Temple's bound or Lehmann's? 8 electrons in 6 orbitals of aminoacetonitrile with its C3–N4 bond stretched to 2.20 Å

Aminoacetonitrile (C₂H₄N₂, SMILES NCC#N, with its heavy atoms numbered from the left), with its C3–N4 bond stretched from 1.14 to 2.20 Å. Its heavy atoms lie in the xy plane. We keep 8 electrons in 6 atom-centred combinations of RHF/6-31G orbitals, and freeze the other 22. They are 1 = s(N4), 2 = sp(N1), 3 = p(C3), 4 = p(N4), 5 = pz(N4), 6 = pz(C3).
H = Σ h_pq E_pq + ½ Σ (pq|rs) (E_pq E_rs − δ_qr E_ps), where E_pq = a†_p↑ a_q↑ + a†_p↓ a_q↓. It is defined by these rounded integrals, in millihartree, with h_pq = h_qp and (pq|rs) = (qp|rs) = (rs|pq). Any others are small, and are set to zero.
h11 = −3790, h22 = −1964, h33 = −1961, h44 = −3243, h55 = −3282, h66 = −1910, h12 = 5, h13 = 12, h14 = 34, h23 = −24, h24 = −4, h34 = 28, h56 = −8
(11|11) = 691, (11|22) = 114, (11|33) = 230, (11|44) = 647, (11|55) = 660, (11|66) = 226, (22|22) = 717, (22|33) = 202, (22|44) = 119, (22|55) = 114, (22|66) = 199, (33|33) = 572, (33|44) = 236, (33|55) = 229, (33|66) = 527, (44|44) = 657, (44|55) = 602, (44|66) = 229, (55|55) = 682, (55|66) = 226, (66|66) = 603
(14|14) = 132, (15|15) = 135, (34|34) = 3, (36|36) = 30, (45|45) = 33
(11|14) = 4, (11|24) = 3, (11|34) = −17, (11|56) = −5, (22|14) = −5, (22|23) = −5, (22|24) = −2, (22|34) = −2, (33|13) = 2, (33|14) = −8, (33|23) = −2, (33|24) = 2, (33|34) = −14, (33|56) = −6, (44|14) = −8, (44|24) = 3, (44|34) = −17, (44|56) = −4, (55|14) = −3, (55|24) = 2, (55|34) = −15, (55|56) = −5, (66|13) = 2, (66|14) = −6, (66|23) = −2, (66|24) = 2, (66|34) = −14, (66|56) = −8
(13|14) = −5, (15|16) = −2, (15|45) = −3

The aim is a narrow proved window on the lowest singlet level of one symmetry. The exact low levels and their states were computed first, by diagonalization. No proof relies on them, but they were used to pose the problem, and help to choose the symmetry, where to start, which bounds to try or keep and when to stop. A ket such as |22ud20⟩ is the normalized, spin-adapted configuration with those occupations n1, n2, …, where u and d are single electrons that raise and lower the running spin by ½ (Condon–Shortley phases, creators in orbital order). Numbers are shown rounded, so 0.00 need not be exactly zero, and bounds are rounded outwards. Any number whose inputs aren't all shown comes from unrounded values, and a list of the lowest or largest may stop within a tie.

Setting up
Every term of H conserves the parity of n5 + n6. E₁ ≤ E₂ ≤ … are the levels of H on the 57 singlet configurations of 8 electrons with n5 + n6 even.
Measure energies from ⟨22ud20|H|22ud20⟩ = −13772. The mean field of |22ud20⟩, F_pq = h_pq + Σ_r n_r [(pq|rr) − ½(pr|rq)], has F11 = −875, F22 = −470, F33 = −118.5, F44 = −109, F55 = −372.5, F66 = 133, F13 = 13, F14 = 13, F23 = −30, F34 = −50.5 and F56 = −31, with the rest at most 7.5 in size.
The lowest diagonal energies:
  |22ud20⟩ at 0, |2202ud⟩ at 25, |22udud⟩ at 279.5, |22uudd⟩ at 336.5, |222020⟩ at 366, |220220⟩ at 385

A trial state for E₁
Let ψ be the normalized lowest state in a trial space of selected configurations, with the mean μ (an upper bound), the residual r = (H − μ)ψ and the variance σ² = |r|². Select |22ud20⟩. Then μ = 0.0 and σ² = 13500. Adding a configuration f, with residual r and Δ = H_ff − μ, should lower μ by the second-order gain √(Δ²/4 + r²) − Δ/2 ≈ r²/Δ. Each addition cancels its share of σ², but brings new residuals.
Candidates to add:
  |222020⟩ (p(N4) → p(C3)): r = −69.3, Δ = 366, gain 13, share 36%
  |22udud⟩ (pz(N4) → pz(C3)): r = −43.8, Δ = 279.5, gain 6.7, share 14%
  |220220⟩ (p(C3) → p(N4)): r = −73.5, Δ = 385, gain 14, share 40%
  |2u2d20⟩: r = 31, Δ = 431, gain 2.2, share 7%
Add |222020⟩, |22udud⟩ and |220220⟩, the best three of these for μ. Then μ = −31.09 and σ² = 2990. If the first level is E and the second is at least β > μ, then ⟨(H − E)(H − β)⟩ ≥ 0 gives Temple's bound E ≥ μ − σ²/(β − μ), whose last term is the loss.

How many states to follow
The eigenvalues θ₁ ≤ θ₂ ≤ … of H in a trial space of selected configurations (Ritz values) bound the levels from above. Their unit vectors φ_k, with the largest coefficient positive, have residuals r_k = (H − θ_k)φ_k outside that space. Select |22ud20⟩, |2202ud⟩, |22udud⟩, |222020⟩, |220220⟩, |2ud2ud⟩, |220202⟩ and |2u2d20⟩. Their matrix's lower triangle:
  |22ud20⟩: 0
  |2202ud⟩: 0, 25
  |22udud⟩: −43.84, −72.12, 279.5
  |222020⟩: −69.3, 0, 0, 366
  |220220⟩: −73.54, −41.01, 0, 3, 385
  |2ud2ud⟩: 0, −43.8, −9, 0, 0, 404
  |220202⟩: 0, −45.3, 0, 0, 0, 0, 498
  |2u2d20⟩: 31, 0, 0, 11.3, 0, 0, 0, 431
The lowest Ritz values are −40.55, 2.11, 299.5 and 369.6, and |r₁|² = 2230. As no β can pass θ₂, Temple's bound for φ₁ must lose at least 2230/42.7 = 52. Lehmann's bound is Temple's for m states at once. If level m + 1 is at least β > θ_m, then levels 1 to m are at least the eigenvalues, in order, of the matrix L_kl = θ_k δ_kl − r_k·r_l/√((β − θ_k)(β − θ_l)).
Up to E₅, the exact levels have gaps of over 25 above E₁, E₂ and E₃. A proof was sought for those above E₁ and E₂. To show Lehmann's bound, the gap above E₂ was picked. So follow two states.

A lower bound on E₃
Gershgorin's theorem, with positive weights w, comes from a square (w_g c_f ± w_f c_g)² in the amplitudes of each two coupled configurations. Outside a chosen model space, it puts H above the diagonal matrix G_f = H_ff − R_f/w_f, with R_f = Σ |H_fg| w_g over the others outside. If the model space has m configurations, then by min-max level m + 1 is at least the lowest row G_f.
Take |22ud20⟩ and |2202ud⟩ as the model space. Equal weights give:
  |22udud⟩: 279.5 − (67.88 to |2220ud⟩ + 54.56 to |22uudd⟩ + 48.08 to |22ud02⟩ + 75 to 7 others) = 33.98
  |22uudd⟩: 336.5 − (54.6 to |22udud⟩ + 33 to |2u2udd⟩ + 16 to |u22udd⟩ + 19 to 3 others) = 214
  |222020⟩: 366 − (132 to |022220⟩ + 47 to |2220ud⟩ + 33 to |222200⟩ + 57 to 4 others) = 97
The other 52 rows are at least 139. So E₃ ≥ 33. No weights can lift every row above a configuration's second-order energy, the lowest root of t = H_ff − Σ H_fg²/(H_gg − t), since each neighbour g needs w_g ≥ |H_fg| w_f/(H_gg − t). The lowest root, for |22udud⟩, is t = 279.5 − 55²/(336.5 − t) − 68²/(1285 − t) − 48²/(1392 − t) − … = 240. The true limit for weights is 238 (computed), the lowest level outside the model space if every coupling is made negative. To reach a target t, start at w = 1 and keep raising each weight to the first whole number above R_f/(H_ff − t).
Take the target t = 220, which bisection finds to be the highest multiple of 20 that weights of up to 40 reach. Seven rows fall short, the worst needing 246/59.5 = 4.1 for |22udud⟩, 269/146 = 1.8 for |222020⟩ and 265/184 = 1.4 for |2ud2ud⟩. The weights settle at 8 for |22udud⟩; 5 for |22uudd⟩; 3 for |222020⟩; 2 for |2ud2ud⟩, |222200⟩, |220022⟩ and |220202⟩; 1 elsewhere. For example:
  |22udud⟩: 279.5 − (55·5 to |22uudd⟩ + 68 to |2220ud⟩ + 132 to 8 others)/8 = 220
  |22uudd⟩: 336.5 − (54.6·8 to |22udud⟩ + 33 to |2u2udd⟩ + 35 to 4 others)/5 = 236
So E₃ ≥ 220.

Trial states for E₁
Select |22ud20⟩, |2202ud⟩, |22udud⟩, |222020⟩, |220220⟩, |2ud2ud⟩, |220202⟩ and |2u2d20⟩, and follow two states. Then θ = (−40.5, 2.1) and |r|² = (2230, 1160). Here φ₁ = 0.86|22ud20⟩ + 0.40|2202ud⟩ + 0.21|22udud⟩ + 0.19|220220⟩ + …; φ₂ = 0.87|2202ud⟩ − 0.44|22ud20⟩ + 0.16|22udud⟩ + 0.10|2ud2ud⟩ + …. With β = 220, L11 = −40.55 − 2230/261 = −49.1, L22 = 2.1 − 1160/218 = −3.2 and L12 = −267/√(261·218) = −1.1. Its eigenvalues give E₁ ≥ −49.2 and E₂ ≥ −3.2. From here, aim for a window of at most 1 on E₁.
Large residuals:
  |2220ud⟩: H_ff = 1285, r₁ = −0.21·68 − 0.15·47 + 0.40·3 = −20, r₂ = −4.4
  |22uudd⟩: H_ff = 336.5, r₁ = −0.208·55 = −11, r₂ = −8.8
  |22ud02⟩: H_ff = 1392, r₁ = −12, r₂ = −0.16·48 − 0.080·71 = −13
  |2u2dud⟩: H_ff = 908.5, r₁ = 0.21·33 + 0.060·52 + 0.043·63 = 13, r₂ = 9.8
  |2ud220⟩: H_ff = 566, r₁ = −0.86·9 − 0.19·41 − 0.060·64 − 0.043·49 = −21, r₂ = 0.78
  |u22d20⟩: H_ff = 1006, r₁ = −0.86·14 + 0.15·13 + 0.060·5 = −9.8, r₂ = 4.9
  |u2d2ud⟩: H_ff = 798.5, r₁ = 6.7, r₂ = 0.87·20 − 0.16·4.5 − 0.099·5 = 16
  |022220⟩: H_ff = 1436, r₁ = 0.1465·132 + 0.86·7.1 = 25, r₂ = −14
This step's goal is to bring the window on E₁ below 0.92. Steps of up to six configurations were tried, but the best of each size falls short of that, so settle for a smaller one. Add all but |22uudd⟩, |u22d20⟩ and |u2d2ud⟩, the best five of these for the window on E₁. Then θ = (−42.37, 1.71) and |r|² = (443, 694). With β = 220, L11 = −42.37 − 443/262 = −44.06, L22 = 1.71 − 694/218 = −1.47 and L12 = −287/√(262·218) = −1.2. Its eigenvalues give E₁ ≥ −44.10 and E₂ ≥ −1.44.
Large residuals:
  |22uudd⟩: H_ff = 336.5, r₁ = −12, r₂ = −8.9
  |220022⟩: H_ff = 459, r₁ = 5.7, r₂ = 0.04
  |u22d20⟩: H_ff = 1006, r₁ = −9.6, r₂ = 4.8
  |u2d2ud⟩: H_ff = 798.5, r₁ = 6.6, r₂ = 16
This step's goal is to bring the window on E₁ below 0.92. Steps of one configuration were tried first, but the best falls short of that. Add |22uudd⟩ and |u22d20⟩, the best two of these for the window on E₁. Then θ = (−42.82, 1.45) and |r|² = (222, 588). With β = 220, L11 = −42.822 − 222/263 = −43.666, L22 = 1.446 − 588/218.6 = −1.244 and L12 = −238/√(263·218.6) = −0.99. Its eigenvalues give E₁ ≥ −43.69 and E₂ ≥ −1.23.

Result
Here φ₁ = 0.85|22ud20⟩ + 0.40|2202ud⟩ + 0.22|22udud⟩ + 0.19|220220⟩ + …; φ₂ = 0.87|2202ud⟩ − 0.44|22ud20⟩ + 0.17|22udud⟩ + 0.10|2ud2ud⟩ + ….
So E₁ lies in [−43.69, −42.82], a window of 0.87. Also E₂ lies in [−1.23, 1.45]. Diagonalization gives E₁ = −43.08, E₂ = 0.80 and E₃ = 257 (computed). Even with the exact E₂ as β, Temple's bound for φ₁ would lose 222/43.6 = 5.1.